Proving the ground-state spin of a dimer of edge-sharing t₂g ions with nine electrons as the crystal field varies

The cluster has six orbitals and nine electrons, with model parameters in eV:
- ions A and B: orbitals xz, yz and xy at ε = 0, with xy raised by 0.3; U = 5, J = 0.8
Each atom has Σ εᵢnᵢ + U Σ nᵢ↑nᵢ↓, plus Kanamori's (U − 5J/2)nᵢnⱼ − 2J Sᵢ·Sⱼ + J(c†ᵢ↑c†ᵢ↓cⱼ↓cⱼ↑ + h.c.) for each pair of its orbitals. The hopping −t Σσ (c†ᵢσ cⱼσ + h.c.) has t = 0.4 for A(xy)–B(xy); t = −0.2 for A(xz)–B(yz) and A(yz)–B(xz).

Let H(λ) be this Hamiltonian with λ eV added to the levels of A(xz) and B(xz). E(S) is the finite model's lowest energy with nine electrons and total spin S. Which spin is lowest at each point of 1.5 ≤ λ ≤ 4?

Lower bounds are rounded down, intervals where the spin is proved are rounded inwards, and those that contain a crossing outwards. Percentages come from the printed intervals.

Values on a grid prove nothing in between, but each E is a minimum of functions linear in λ, and so is concave. It therefore lies above the chord through any two lower bounds, between their points, and below the straight line ⟨H(λ)⟩ of any one trial state, whose slope is that state's occupation of the raised orbitals. The lower bounds below come from verified Cholesky factorizations (the numbers of multiplets are 70 for S = 1/2 and 20 for S = 3/2; 0.08 s in all), and the lines from the lowest state at each point, rounded upwards.

λ | E(1/2) ≥ | line above E(1/2) | E(3/2) ≥ | line above E(3/2)
1.5 | 57.2234 | 54.2153 + 2.0055λ | 57.0707 | 54.0502 + 2.0138λ
2.5 | 59.2274 | 54.2199 + 2.0031λ | 59.0798 | 54.0647 + 2.0061λ
2.8 | 59.6967 | 56.421 + 1.17λ | 59.6814 | 54.0674 + 2.0051λ
4 | 61.0082 | 56.7934 + 1.0538λ | 62.0859 | 54.0749 + 2.0028λ

The lines above E(3/2) from λ = 1.5 and 2.5 meet at λ ≈ 1.88312, at a height of 57.8424. The rival chord, under E(1/2), is at 57.9912 there and clears both ends too, so S = 3/2 on that whole interval. Between λ = 2.8 and 4, the chord under E(1/2) minus the line 54.0674 + 2.0051λ above E(3/2) goes from 0.01502 to −1.0796, which gives S = 3/2 from 2.8 up to 2.8164. Between λ = 4 and 2.8, the chord under E(3/2) minus the line 56.7934 + 1.0538λ above E(1/2) goes from 1.0773 to −0.06264, which gives S = 1/2 from 4 down to 2.866. The points were chosen one at a time, each near the middle of a long stretch that was still open. Using every interval's chords and the lines from its two ends, they decide this much:

point added | proved | share of the range left open
1.5 and 4 | S = 3/2 on (1.5, 1.8); S = 1/2 on (2.87, 4) | 43%
2.5 | S = 3/2 on (1.5, 2.68); S = 1/2 on (2.87, 4) | 7.6%
2.8 | S = 3/2 on (1.5, 2.8164); S = 1/2 on (2.8188, 4) | 0.096%

The quartet and the doublet cross somewhere in 2.8164 ≤ λ ≤ 2.8188. At λ = 2.8 their lines' slopes are 2.0051 and 1.17, so raising λ favours the doublet.